Quantum bond vibrations in a C₂₀H₁₄ skeleton with one five-membered ring, one six-membered ring, one seven-membered ring and one eight-membered ring

In a Su–Schrieffer–Heeger model without Coulomb terms, 20 π electrons in all, each of spin ½, move on 20 carbon atoms, bonded along 1–2–3–4–5–6–7–8–9–10–11–12–13–14–15–16–1, 3–15, 5–11, 9–20–19–18–17–10. The one-electron matrix h has −t on each of the 23 bonds, and each t is the coordinate of its own untruncated oscillator, with the potential (t − 1)²/κ and the quantum ω. In units of an unstrained bond's hopping, κ = 1 and ω = 0.1. Enclose the ground energy E, counted from the free oscillators' zero-point energy.

Bounds are rounded outwards (lower ones down, upper ones up), and both terms of a bond's energy are rounded so as to lower it. The tables' gaps come from the printed numbers.

At t = 1, det(x + h) = (x − 1)(x¹⁹ + x¹⁸ − 22x¹⁷ − 22x¹⁶ + 199x¹⁵ + 197x¹⁴ − 961x¹³ − 931x¹² + 2692x¹¹ + 2518x¹⁰ − 4442x⁹ − 3944x⁸ + 4172x⁷ + 3436x⁶ − 2015x⁵ − 1489x⁴ + 381x³ + 241x² − x − 1). The occupied Hückel levels are −2.437, −2.239, −1.842, −1.664, −1.455, −1.207, −1.000, −0.887, −0.656, −0.064, which give −26.902. A Lewis structure that doubles 1–16, 2–3, 4–5, 6–7, 8–9, 10–11, 12–13, 14–15, 17–18, 19–20, at t = 2, gives E ≤ −10·3 = −30.

At any geometry the electrons' energy is at least −tr|X|, with X = h − μ, and tr|X| ≤ tr(A + XA⁻¹X)/2 for every matrix A > 0. That is quadratic in the t's, so H lies above a set of softened harmonic oscillators. For μ = 0 and a diagonal A, each atom adds −A/2. A bond gains −ct², with c the mean of 1/A on its two atoms, and its ground energy is −c/(1 − κc) + (ω/2)(√(1 − κc) − 1).
A = 2.5, as in McClelland's bound, gives E ≥ −20·1.25 − 23(0.6667 + 0.0113) = −40.594. Better, take A = 2.4 on the 14 atoms with two bonds and 2.8 on the six atoms with three bonds:
nine bonds of type 2–2: c = 5/12, 1 − κc = 7/12, energy −0.7143 − 0.0119
ten bonds of type 2–3: c = 65/168, 1 − κc = 103/168, energy −0.6311 − 0.0109
four bonds of type 3–3: c = 5/14, 1 − κc = 9/14, energy −0.5556 − 0.01
So E ≥ −(14·2.4 + 6·2.8)/2 − 9·0.7262 − 10·0.642 − 4·0.5656 = −40.4182.

From above, relaxing the bonds to t = 1 + κp, with p the bond order, moves the levels to −3.77, −3.50, −2.94, −2.71, −2.34, −1.94, −1.62, −1.47, −1.13, −0.45, at an elastic cost of 8.543. From the unrounded levels, that determinant gives E ≤ −35.226, and mixing in states with one phonon and one electron–hole pair gives E ≤ −35.322 (50 ms). The unrounded levels' HOMO–LUMO gap goes from 0.131 to 0.851. The tables give upper minus lower bound relative to the upper bound's gain over Hückel, here 8.420. The choice A = |X|, with μ at the Fermi level, makes the inequality exact at one geometry. At the relaxed one its diagonal is 2.15, 2.07, 2.40, 1.96, 2.40, 2.00, 2.17, 2.05, 2.44, 2.41, 2.35, 2.03, 2.14, 2.07, 2.38, 2.04, 2.16, 2.19, 2.20, 2.15. The first two rows are worked above, and the last bound is a separate certificate with a full matrix A.
A | E ≥ | gap
a number | −40.594 | 63%
by number of bonds | −40.4182 | 61%
|X| with every t ≈ 1.58 | no bound: the oscillators are unstable | undefined
|X| at the relaxed geometry | no bound: the oscillators are unstable | undefined
optimized (90 ms) | −35.754 | 5.1%

The optimized A leaves frequencies of 0.19 to 0.80 times ω. Against the determinant it loses 0.528, 6.1% of that in the potential's minimum and 93.9% in zero-point energy, while the phonon admixture gains 0.096. Uncertified:
bonds | Hückel p | relaxed t | mean t in the lower bound
1–2 | 0.73 | 1.83 | 1.73
1–16 | 0.56 | 1.44 | 1.54
2–3 | 0.49 | 1.39 | 1.48
3–4, 5–6 | 0.66 | 1.78 | 1.66
3–15 | 0.41 | 1.35 | 1.37
4–5 | 0.49 | 1.40 | 1.49
5–11 | 0.43 | 1.34 | 1.38
6–7 | 0.55 | 1.43 | 1.53
7–8 | 0.75 | 1.84 | 1.75
8–9 | 0.45 | 1.36 | 1.43
9–10 | 0.54 | 1.58 | 1.55
9–20 | 0.61 | 1.63 | 1.59
10–11 | 0.40 | 1.33 | 1.38
10–17 | 0.63 | 1.64 | 1.61
11–12 | 0.69 | 1.80 | 1.71
12–13 | 0.53 | 1.41 | 1.50
13–14 | 0.74 | 1.85 | 1.75
14–15 | 0.47 | 1.37 | 1.44
15–16 | 0.67 | 1.79 | 1.68
17–18 | 0.66 | 1.67 | 1.68
18–19 | 0.66 | 1.65 | 1.62
19–20 | 0.66 | 1.67 | 1.69

one change | range of relaxed t | E ≥, relaxed A | E ≥, optimized A | E ≤ | gap
ω = 0.03 | as above | unstable | −35.396 | −35.256 | 1.7%
ω = 0.3 | as above | unstable | −36.670 | −35.485 | 14%
ω = 0.5 | as above | unstable | −37.489 | −35.622 | 21%
ω = 1 | as above | unstable | −39.314 | −35.896 | 38%
κ = 0.1 | 1.04 to 1.08 | −27.831 | −27.820 | −27.733 | 10%
κ = 0.2 | 1.08 to 1.15 | −28.738 | −28.716 | −28.566 | 9.0%
κ = 0.3 | 1.11 to 1.23 | −29.633 | −29.602 | −29.400 | 8.1%
κ = 1.2 | 1.38 to 2.04 | unstable | −37.522 | −37.048 | 4.7%
κ = 1.5 | 1.45 to 2.33 | unstable | −40.198 | −39.671 | 4.1%